Two electrons in a double well, in one dimension

Two electrons (ħ = m = 1) move in the continuum on the whole line, in the potential v(x) = −4 exp(−(x + 1.25)²/0.5625) − 4 exp(−(x − 1.25)²/0.5625). They have the softened Coulomb repulsion w(r) = 2/√(r² + 1). E is the lowest singlet, and E′ the lowest triplet.

Bounds, including those on v and orbital energies, are rounded outwards (lower ones down, upper ones up). Gaps come from the printed numbers.

Cutting the line at ±5 with Neumann conditions can only lower E, and v ≥ −0.001 outside. With one or two electrons out there, their repulsion dropped and the rest bounded as below, the energy is at least −2.514 − 0.001 = −2.515 or −2 × 0.001 = −0.002. So a lower bound for |x| < 5 holds on the whole line, up to −2.515.

Inside the cuts, orbitals 1 to 4 have energies of at least −2.514, −2.395, −0.399, −0.024. Dropping w gives E ≥ −2 × 2.514 = −5.028.

A preliminary trial state gives E ≤ −4.15. Bazley's inequality w ≥ P[P(w + c)⁻¹P]⁻¹P − c holds for any projection P and shift c > 0. If P keeps the orbital products with energy under the cutoff −4.15 + c, all others stay at or above −4.15, and a finite matrix gives the bound. For the orbitals (1,1) alone, ⟨w⟩ ≈ 1.276 would become 1/0.4636 − 1 ≈ 1.157 at c = 1. The cutoff −3.15 keeps (1,1), (1,2) and (2,2), where 1/(w + 1) ≈ [[0.464, 0, −0.100], [0, 0.368, 0], [−0.100, 0, 0.470]]. From unrounded entries and orbital energies, H becomes [[−3.768, 0, 0.479], [0, −3.189, 0], [0.479, 0, −3.562]], which gives −4.155. The final trial state's main configurations in the first eight orbitals have these uncertified weights.
orbitals | energy | in that matrix's lowest state | in the final trial state (hard-wall orbitals)
(1,1) | −2 × 2.514 = −5.028 | 0.6049 | 0.6018
(2,2) | −2 × 2.395 = −4.790 | 0.3951 | 0.3917
(1,3) | −2.514 − 0.399 = −2.913 | left out | 0.0055
(2,4) | −2.395 − 0.024 = −2.419 | left out | 0.0006
all others | – | under 0.0005 | 0.0004

Rayleigh–Ritz with walls at ±5 gives upper bounds, and gaps are relative to w's effect, 0.877.
c | cutoff | Neumann states | lower | upper | gap | time
1 | −3.15 | 3 | −4.155 | −4.135 | 2.3% | 20 ms
2 | −2.15 | 9 | −4.1517 | −4.1503 | 0.16% | 20 ms
5 | 0.85 | 30 | −4.151352 | −4.151292 | 0.0068% | 20 ms
10 | 5.85 | 73 | −4.151344 | −4.151330 | 0.0016% | 30 ms
So −4.151344 ≤ E ≤ −4.151330. Removing one electron leaves one electron in [−2.51380, −2.51379], costing 1.637530 to 1.637554.

The same method encloses the other state.
state | bound without w (inside the cuts) | main orbitals and weight | lower | upper | minus E
lowest triplet | −4.909 | (1,2), 99% | −4.140937 | −4.140925 | [0.010393, 0.010419]

Other repulsions give:
w | E | E′ − E
0.2/√(r² + 1) | [−4.90955, −4.90954] | [0.07932, 0.07934]
0.5/√(r² + 1) | [−4.76040, −4.76039] | [0.04669, 0.04672]
1/√(r² + 1) | [−4.54554, −4.54552] | [0.02451, 0.02455]
3/√(r² + 1) | [−3.77287, −3.77285] | [0.00547, 0.00552]